Thermal correlation of the spin-½ transverse-field Ising ferromagnet on the square–hexagon–dodecagon lattice at T = 4

The infinite square–hexagon–dodecagon lattice has sites A to L in each cell (x,y). The bonds are A–B, A–C, A–L(0,−1), B–D, B–K(1,−1), C–D, C–E, D–F, E–G, E–H, F–I, F–J, G–J(−1,0), G–K, H–I, H–K, I–L, J–L and their translates, where a bare letter means cell 0. Each site has Pauli matrices X, Y, Z, and H is the sum of −XᵢXⱼ over bonds and −2 Zᵢ over sites. Bound ⟨X₁X₂⟩, where spin 1 is on A and spin 2 is on B, in any equilibrium state at temperature T = 4 that has all of H's symmetries.

Bounds are rounded outwards (lower ones down, upper ones up), unless marked "about". Gaps come from the printed numbers.

In equilibrium no local operator a can lower the free energy, which gives the energy–entropy balance ⟨a†[H,a]⟩/T ≥ ⟨a†a⟩ ln(⟨a†a⟩/⟨aa†⟩). The right side is convex, and so at least its tangent (1 + t)⟨a†a⟩ − c⟨aa†⟩ whenever c ≥ eᵗ.

Number the nearby sites 3 = C, 4 = L(0,−1), 5 = D, 6 = K(1,−1). Then [H, X₁] = −4iY₁ and [H, Z₁] = 2iY₁X₂ + 2iY₁X₃ + 2iY₁X₄, and so on. Symmetry, with complex conjugation, reduces the averages needed below to m₁ = ⟨X₁X₂⟩, m₂ = ⟨Z₁⟩, m₃ = ⟨Y₁Y₂⟩, m₄ = ⟨Z₁Z₂⟩, m₅ = ⟨X₁X₃⟩, m₆ = ⟨X₁X₄⟩, m₇ = ⟨Z₁X₂X₃⟩, m₈ = ⟨Z₁X₂X₄⟩, m₉ = ⟨X₂X₃⟩ and m₁₀ = ⟨X₂X₄⟩. Each inequality is scaled to whole numbers.

For a lower bound:
a = Z₂ − X₁X₂ − iX₁Y₂ + Z₁ has ⟨a†a⟩ = 4 − 2m₁ − 2m₂ + 2m₃ + 2m₄, ⟨aa†⟩ = 4 + 2m₁ + 2m₂ − 2m₃ + 2m₄ and ⟨a†[H,a]⟩ = −12 + 14m₁ + 20m₂ − 12m₃ − 12m₄ + 6m₅ + 6m₆ + 4m₇ + 4m₈ − 4m₉ − 4m₁₀, and with t = 1/8, c = 17/15 gives −178 + 481m₁ + 571m₂ − 451m₃ − 179m₄ + 90m₅ + 90m₆ + 60m₇ + 60m₈ − 60m₉ − 60m₁₀ ≥ 0.
a = Z₂ − iX₁Y₂ + iY₁X₂ − Z₁ has ⟨a†a⟩ = 4 − 4m₁ − 4m₃ − 4m₄, ⟨aa†⟩ = 4 + 4m₁ + 4m₃ − 4m₄ and ⟨a†[H,a]⟩ = −8 + 8m₁ + 8m₃ + 8m₄ + 8m₅ + 8m₆ − 8m₉ − 8m₁₀, and with t = 1, c = 11/4 gives 1 + 21m₁ + 21m₃ − m₄ + 2m₅ + 2m₆ − 2m₉ − 2m₁₀ ≥ 0.
a = −iY₂ + X₁Z₂ + iY₁ − Z₁X₂ has ⟨a†a⟩ = 4 − 4m₁ − 4m₃ − 4m₄, ⟨aa†⟩ = 4 + 4m₁ − 4m₃ + 4m₄ and ⟨a†[H,a]⟩ = −8 + 8m₁ + 8m₃ + 8m₄ + 8m₅ + 8m₆ − 8m₉ − 8m₁₀, and with t = 1, c = 11/4 gives 1 + 21m₁ − m₃ + 21m₄ + 2m₅ + 2m₆ − 2m₉ − 2m₁₀ ≥ 0.
a = X₂ − iY₂ + X₁Z₂ has ⟨a†a⟩ = 3 − 2m₁ + 2m₂, ⟨aa†⟩ = 3 + 2m₁ − 2m₂ and ⟨a†[H,a]⟩ = 4 + 10m₂ − 4m₃ + 4m₅ + 4m₆ − 2m₇ − 2m₈ − 4m₉ − 4m₁₀, and with t = 3/2, c = 9/2 gives 14 + 28m₁ − 23m₂ − 2m₃ + 2m₅ + 2m₆ − m₇ − m₈ − 2m₉ − 2m₁₀ ≥ 0.
Stationarity, ⟨[H, X₁Y₂]⟩ = 0, gives 2m₁ − m₂ − 2m₃ − m₇ − m₈ = 0.
Added with weights 1, 27, 10, 23, 36, these make 181 + 1974m₁ + 6m₂ − 12m₃ + 4m₄ + 210m₅ + 210m₆ + m₇ + m₈ − 180m₉ − 180m₁₀ ≥ 0. As no m exceeds 1 in size, m₁ ≥ −985/1974, about −0.499.

For an upper bound:
a = Z₂ + iX₁Y₂ − iY₁X₂ − Z₁ has ⟨a†a⟩ = 4 + 4m₁ + 4m₃ − 4m₄, ⟨aa†⟩ = 4 − 4m₁ − 4m₃ − 4m₄ and ⟨a†[H,a]⟩ = 8 + 8m₁ + 8m₃ − 8m₄ + 8m₅ + 8m₆ + 8m₉ + 8m₁₀, and with t = 3/2, c = 9/2 gives 5 − 13m₁ − 13m₃ − 5m₄ + m₅ + m₆ + m₉ + m₁₀ ≥ 0.
a = X₂ − iY₂ − X₁Z₂ has ⟨a†a⟩ = 3 + 2m₁ + 2m₂, ⟨aa†⟩ = 3 − 2m₁ − 2m₂ and ⟨a†[H,a]⟩ = 12 + 8m₁ + 14m₂ + 4m₃ + 4m₅ + 4m₆ + 2m₇ + 2m₈ + 4m₉ + 4m₁₀, and with t = 2, c = 15/2 gives 33 − 38m₁ − 35m₂ + 2m₃ + 2m₅ + 2m₆ + m₇ + m₈ + 2m₉ + 2m₁₀ ≥ 0.
a = Z₂ + iX₁Y₂ + iY₁X₂ + Z₁ has ⟨a†a⟩ = 4 + 4m₁ − 4m₃ + 4m₄, ⟨aa†⟩ = 4 − 4m₁ + 4m₃ + 4m₄ and ⟨a†[H,a]⟩ = 8 + 8m₁ + 32m₂ − 8m₃ + 8m₄ + 8m₅ + 8m₆ + 8m₉ + 8m₁₀, and with t = 2, c = 15/2 gives 10 − 20m₁ + 4m₂ + 20m₃ + 10m₄ + m₅ + m₆ + m₉ + m₁₀ ≥ 0.
a = −iY₂ − X₁Z₂ + iY₁ + Z₁X₂ has ⟨a†a⟩ = 4 + 4m₁ − 4m₃ + 4m₄, ⟨aa†⟩ = 4 − 4m₁ − 4m₃ − 4m₄ and ⟨a†[H,a]⟩ = 8 + 8m₁ + 32m₂ − 8m₃ + 8m₄ + 8m₅ + 8m₆ + 8m₉ + 8m₁₀, and with t = 2, c = 15/2 gives 10 − 20m₁ + 4m₂ − 10m₃ − 20m₄ + m₅ + m₆ + m₉ + m₁₀ ≥ 0.
Added with weights 12, 1, 8, 1, these make 183 − 374m₁ + m₂ − 4m₃ + 23m₅ + 23m₆ + m₇ + m₈ + 23m₉ + 23m₁₀ ≥ 0. As no m exceeds 1 in size, m₁ ≤ 141/187, about 0.754.

Imposing this for every a on k connected sites, at 12 equally spaced t up to ±1.375, with stationarity and positive density matrices on k + 1 sites, is a semidefinite program. Gaps are relative to the last interval's midpoint, 0.232.
k | shapes of k sites | unknown averages | m₁ ≥ | m₁ ≤ | gap | time
1 | 1 | 10 | −0.942 | 0.975 | 826% | 0.09 s
2 | 3 | 40 | −0.052 | 0.476 | 228% | 0.3 s
3 | 3 | 281 | 0.091 | 0.373 | 122% | 3 s

At k = 3, the range is [−0.935, 0.935] without the balance inequalities, [0.056, 0.658] with only the negative t, [0.072, 0.375] with only the positive t, and [0.084, 0.390] with four t up to ±1.125. Leaving out stationarity gives [0.044, 0.411]. At other temperatures, with the t spaced to suit, it is [0.053, 0.071] at T = 16, [0.083, 0.162] at T = 8, [0.071, 0.587] at T = 2 and [0.084, 0.614] at T = 1.